Temple's bound for H₅⁴⁺ as a pentagon

Nuclei 1–5, each of charge 1, are fixed in order around a regular pentagon of side 2.5 about the origin of the xy plane, with 1 on the x axis. An electron in ℝ³, at distances r₁, …, r₅ from them, has H = −½Δ − 1/r₁ − … − 1/r₅ in atomic units. We enclose its ground energy E from a trial function's mean ⟨H⟩ and variance σ².

Bounds are rounded outwards (lower ones down, upper ones up), and gaps come from the printed numbers. Each basis's ⟨H⟩ and Eckart's numerator are rounded up, and ρ and Eckart's denominator down.

The point group D₅h makes all 5 sites equivalent. The distances, which the sums use unrounded, are
site | to 1 | to 2 | to 3 | to 4 | to 5 | others' charge/distance, summed | ⟨H⟩ in its 1s orbital
1 | 0 | 2.5 | 4.05 | 4.05 | 2.5 | 1.29 | −1.77

The ground state has no node, so the group leaves it unchanged, and all trial functions below are invariant too. If ρ is at most the next level of that symmetry, then ⟨(H−E)(H−ρ)⟩ ≥ 0, so E ≥ ⟨H⟩ − σ²/(ρ − ⟨H⟩) once ⟨H⟩ < ρ. Birman–Schwinger with N Sturmian shells on each of the 5 sites and a bounded tail certifies these floors under the first three such levels:
N | lowest | second | third | time
2 | −2.80 | −1.90 | −1.73 | 10 ms
4 | −2.12 | −1.29 | −1.08 | 8 ms
6 | −2.07 | −1.21 | −1.01 | 9 ms
8 | −2.06 | −1.20 | −0.990 | 10 ms
12 | −2.06 | −1.19 | −0.985 | 70 ms
20 | −2.051 | −1.187 | −0.9834 | 1.0 s
So take ρ = −1.19.

As a first trial function u, add up
10e^(−0.4rᵢ²) + 8e^(−2.5rᵢ²) for i = 1–5.
With T = −½Δ and V = T − H, normalized u has ⟨T⟩ = 0.489, ⟨V⟩ = 2.470, ‖Tu‖² = 0.918, 2⟨Tu,Vu⟩ = 3.705 and ⟨V²⟩ = 7.064. So ⟨H⟩ is in [−1.981, −1.980] and σ² = ‖Hu‖² − ⟨H⟩² ≈ 0.918 − 3.705 + 7.064 − 3.921, from unrounded integrals, is at most 0.356, which gives E ≥ −1.981 − 0.356/0.79 ≥ −2.44.

Now give each site Gaussians with exponents 0.02×2.5ʲ, j = 0–31 for s, 1–10 for p, 1–6 for d and 2–4 for f, and keep their combinations of that symmetry; the interval integrals take 2.0 s. Temple uses the Ritz vector, and Lehmann's bound is Temple's maximized over the basis, which grows in j or in angular momentum, whichever gives the smaller σ². The split is the percentage of σ² within 0.12 of a site, from 0.12 to 1.2, and beyond 1.2 (uncertified).
basis | size | ⟨H⟩ | σ² ≤ | split | Temple | Lehmann | its gap/(−E)
s, j≤3 | 4 | −1.936 | 0.362 | 30/50/20 | −2.43 | −2.33 | 19%
s, j≤6 | 7 | −1.990 | 0.269 | 67/19/14 | −2.33 | −2.25 | 13%
s, j≤10 | 11 | −1.992 | 0.102 | 43/20/37 | −2.12 | −2.11 | 5.8%
sp, j≤10 | 21 | −2.0463 | 0.0459 | 82/4/14 | −2.100 | −2.094 | 2.3%
sp, j≤15 | 26 | −2.0463 | 0.0119 | 33/13/54 | −2.061 | −2.057 | 0.52%
spd, j≤15 | 38 | −2.04992 | 0.00460 | 85/2/13 | −2.0553 | −2.0550 | 0.25%
spd, j≤20 | 43 | −2.04992 | 0.00112 | 37/10/53 | −2.0513 | −2.0511 | 0.058%
spdf, j≤20 | 49 | −2.050098 | 0.000502 | 80/3/17 | −2.05069 | −2.05066 | 0.027%
spdf, j≤25 | 54 | −2.050098 | 0.000145 | 28/12/60 | −2.05027 | −2.05025 | 0.0074%
spdf, j≤31 | 60 | −2.050098 | 0.000107 | 3/16/81 | −2.05023 | −2.05021 | 0.0055%
In the last row Temple's bound is 0.000107/0.860 ≈ 0.00012 under ⟨H⟩, and beats the Sturmian floor −2.051.

Raising the top exponent from 18626 to 1.8×10⁶ divides σ² by 4.1 and lifts Temple's bound by 0.0040, while the unrounded ⟨H⟩ moves by 7×10⁻⁹. In the row sp, j≤15, Lehmann's vector cuts Temple's error, measured from −2.050098, 1.6-fold although only 97% of it is the wanted state; 3% is the last row's second Ritz state, at −1.19.

Leaving out some of the 60 functions moves the two unrounded bounds as follows:
left out | ⟨H⟩ rises by | Lehmann falls by
j>10 | 7.4×10⁻⁶ | 0.013
exponents up to 0.05 | 2.1×10⁻⁶ | 5.0×10⁻⁶
p | 0.0041 | 0.0017
d | 0.0030 | 0.0012
f | 0.00017 | 0.00031

With ρ = −1.9 from N = 2, Temple's last gap would be 0.00071 in place of 0.00012. Ignoring symmetry, ρ couldn't exceed the first excited level, about −1.789 (uncertified), which would widen the gap at least 3.2-fold. Lehmann's method with two levels under ρ = −0.984 gives E ≥ −2.05017. Its floor for the second level of this symmetry, with the second Ritz value, puts that level in [−1.18653, −1.18566], which is [0.86356, 0.86451] above E. By Eckart's inequality, at most (⟨H⟩ − E)/(ρ − E) ≤ 7.2×10⁻⁵/0.860 ≤ 8.4×10⁻⁵ of the last Ritz vector's squared norm lies outside the true state. Altogether −2.05017 ≤ E ≤ −2.050098.